Counting the levels of NaH¹¹⁺ under −2 at R = 8

An electron in ℝ³ has H = −½Δ − 11/r_A − 1/r_B in atomic units, with A and B fixed 8 apart. How many states, not counting spin, lie below E = −2?

Intervals for energies are rounded outwards (lower ends down, upper ends up). The percentage comes from the printed numbers.

The united atom, of charge 12, has n < 6 there, or 1 + 4 + 9 + 16 + 25 = 55 states. The classical phase space holds 61.5. None of this is a proof.

With ξ = (r_A+r_B)/8, η = (r_B−r_A)/8 and axial angular momentum ±m, 2r_Ar_B(H + 2) splits into
X = −∂(ξ²−1)∂ + m²/(ξ²−1) + 64(ξ²−1) − 96ξ and Y = −∂(1−η²)∂ + m²/(1−η²) + 64(1−η²) − 80η.
Its positive prefactor keeps the number of negative directions, so each pair of eigenvalues with αᵢ + βⱼ < 0 is one level under −2, whose united-atom name has l = j+m and n = i+l+1. On Laguerre and Legendre series X and Y are diagonal plus squares. Dropping all squares gives αᵢ ≥ 16(2i+m+1) − m²/4 − 126 and βⱼ ≥ l(l+1) − 80. Keeping the squares among the first N and L coefficients raises these floors, and setting the other coefficients to zero gives ceilings. That brackets the number of levels at each m:
N | L | m=0 | m=1 | m=2 | m=3 | m=4 | m≥5 | states | time
0 | 0 | 0–61 | 0–50 | 0–38 | 0–28 | 0–19 | 0–23 | 0–377 | 1 ms
2 | 3 | 4–54 | 3–42 | 2–29 | 1–20 | 1–12 | 0–8 | 18–276 | 10 ms
3 | 5 | 7–44 | 6–30 | 4–19 | 3–10 | 1–5 | 0–2 | 35–176 | 10 ms
4 | 7 | 11–35 | 9–21 | 6–12 | 3–7 | 1–2 | 0 | 49–119 | 10 ms
5 | 9 | 15–25 | 10–13 | 6–8 | 3–4 | 1 | 0 | 55–77 | 20 ms
6 | 12 | 15–17 | 10–11 | 6 | 3 | 1 | 0 | 55–59 | 20 ms
8 | 16 | 15 | 10 | 6 | 3 | 1 | 0 | 55 | 30 ms

Here are the eigenvalues, each certified to a unit in its last place, and the last β with which each α has a negative sum. All of them grow with m, so the first empty m ends the list.
m = 0: α = −86.05, −62.20, −33.24, −0.27, 36.14, 75.63, …; β = −60.42, −22.63, 11.86, 42.57, 68.62, 86.22, …. −86.05 pairs up to 68.62 (1sσ to 5gσ); −62.20 pairs up to 42.57 (2sσ to 5fσ); −33.24 pairs up to 11.86 (3sσ to 5dσ); −0.27 pairs up to −22.63 (4sσ, 5pσ); 36.14 pairs up to −60.42 (5sσ).
m = 1: α = −75.5, −48.8, −17.7, 17.0, 55.1, …; β = −40.7, −4.4, 28.3, 56.8, 80.0, …. −75.5 pairs up to 56.8 (2pπ to 5gπ); −48.8 pairs up to 28.3 (3pπ to 5fπ); −17.7 pairs up to −4.4 (4pπ, 5dπ); 17.0 pairs up to −40.7 (5pπ).
m = 2: α = −64.6, −35.4, −2.3, 34.2, …; β = −20.7, 13.9, 44.8, 71.2, …. −64.6 pairs up to 44.8 (3dδ to 5gδ); −35.4 pairs up to 13.9 (4dδ, 5fδ); −2.3 pairs up to −20.7 (5dδ).
m = 3: α = −53.3, −21.9, 13.2, …; β = −0.5, 32.5, 61.5, …. −53.3 pairs up to 32.5 (4fφ, 5gφ); −21.9 pairs up to −0.5 (5fφ).
m = 4: α = −41.8, −8.2, …; β = 20.0, 51.4, …. −41.8 pairs up to 20.0 (5gγ).
m = 5: α = −30.0, …; β = 40.8, …. No sum is negative.
That makes exactly 15 + 2×(10 + 6 + 3 + 1) = 55 states.

The last level in is 5sσ, in [−2.5134, −2.5133], and the first out is 6hσ, in [−1.9926, −1.9925]. Phase space was 12% too high.

At R = 4, X's last terms become 16(ξ²−1) − 48ξ, and Y's 16(1−η²) − 40η.
m = 0: α = −48.1, −38.8, −24.9, −7.4, 13.1, 36.1, …; β = −28.7, −7.2, 11.5, 26.9, 37.6, 44.7, 54.6, …. −48.1 pairs up to 44.7 (1sσ to 6hσ); −38.8 pairs up to 37.6 (2sσ to 6gσ); −24.9 pairs up to 11.5 (3sσ to 5dσ); −7.4 pairs up to −7.2 (4sσ, 5pσ); 13.1 pairs up to −28.7 (5sσ).
m = 1: α = −45.7, −33.1, −17.1, 2.0, 23.8, …; β = −17.2, 3.0, 20.3, 33.9, 44.1, 54.6, …. −45.7 pairs up to 44.1 (2pπ to 6hπ); −33.1 pairs up to 20.3 (3pπ to 5fπ); −17.1 pairs up to 3.0 (4pπ, 5dπ); 2.0 pairs up to −17.2 (5pπ).
m = 2: α = −42.39, −27.36, −9.45, 11.20, …; β = −5.29, 13.68, 29.61, 42.49, …. −42.39 pairs up to 29.61 (3dδ to 5gδ); −27.36 pairs up to 13.68 (4dδ, 5fδ); −9.45 pairs up to −5.29 (5dδ).
m = 3: α = −38.6, −21.5, −1.9, …; β = 7.1, 24.9, 40.1, …. −38.6 pairs up to 24.9 (4fφ, 5gφ); −21.5 pairs up to 7.1 (5fφ).
m = 4: α = −34.4, −15.6, …; β = 20.0, 37.1, …. −34.4 pairs up to 20.0 (5gγ).
m = 5: α = −30.0, …; β = 33.7, …. No sum is negative.
That makes exactly 17 + 2×(11 + 6 + 3 + 1) = 59 states. From R = 8, the list gains 6hπ, 6hσ and 6gσ.

At R = 16, X's last terms become 256(ξ²−1) − 192ξ, and Y's 256(1−η²) − 160η.
m = 0: α = −165.4, −109.6, −49.2, 15.3, 83.6, 155.3, …; β = −124.2, −54.3, 12.0, 74.3, 132.3, 185.3, …. −165.4 pairs up to 132.3 (1sσ to 5gσ); −109.6 pairs up to 74.3 (2sσ to 5fσ); −49.2 pairs up to 12.0 (3sσ to 5dσ); 15.3 pairs up to −54.3 (4sσ, 5pσ); 83.6 pairs up to −124.2 (5sσ).
m = 1: α = −138.7, −80.5, −17.9, 48.5, 118.6, …; β = −88.4, −20.2, 44.2, 104.4, 160.0, …. −138.7 pairs up to 104.4 (2pπ to 5gπ); −80.5 pairs up to 44.2 (3pπ to 5fπ); −17.9 pairs up to −20.2 (4pπ, 5dπ); 48.5 pairs up to −88.4 (5pπ).
m = 2: α = −111.7, −51.2, 13.3, 81.7, …; β = −52.4, 14.0, 76.4, 134.4, …. −111.7 pairs up to 76.4 (3dδ to 5gδ); −51.2 pairs up to 14.0 (4dδ, 5fδ); 13.3 pairs up to −52.4 (5dδ).
m = 3: α = −84.6, −22.0, 44.6, …; β = −16.2, 48.2, 108.6, …. −84.6 pairs up to 48.2 (4fφ, 5gφ); −22.0 pairs up to −16.2 (5fφ).
m = 4: α = −57.4, 7.4, …; β = 20.0, 82.6, …. −57.4 pairs up to 20.0 (5gγ).
m = 5: α = −30.0, …; β = 56.4, …. No sum is negative.
That makes exactly 15 + 2×(10 + 6 + 3 + 1) = 55 states.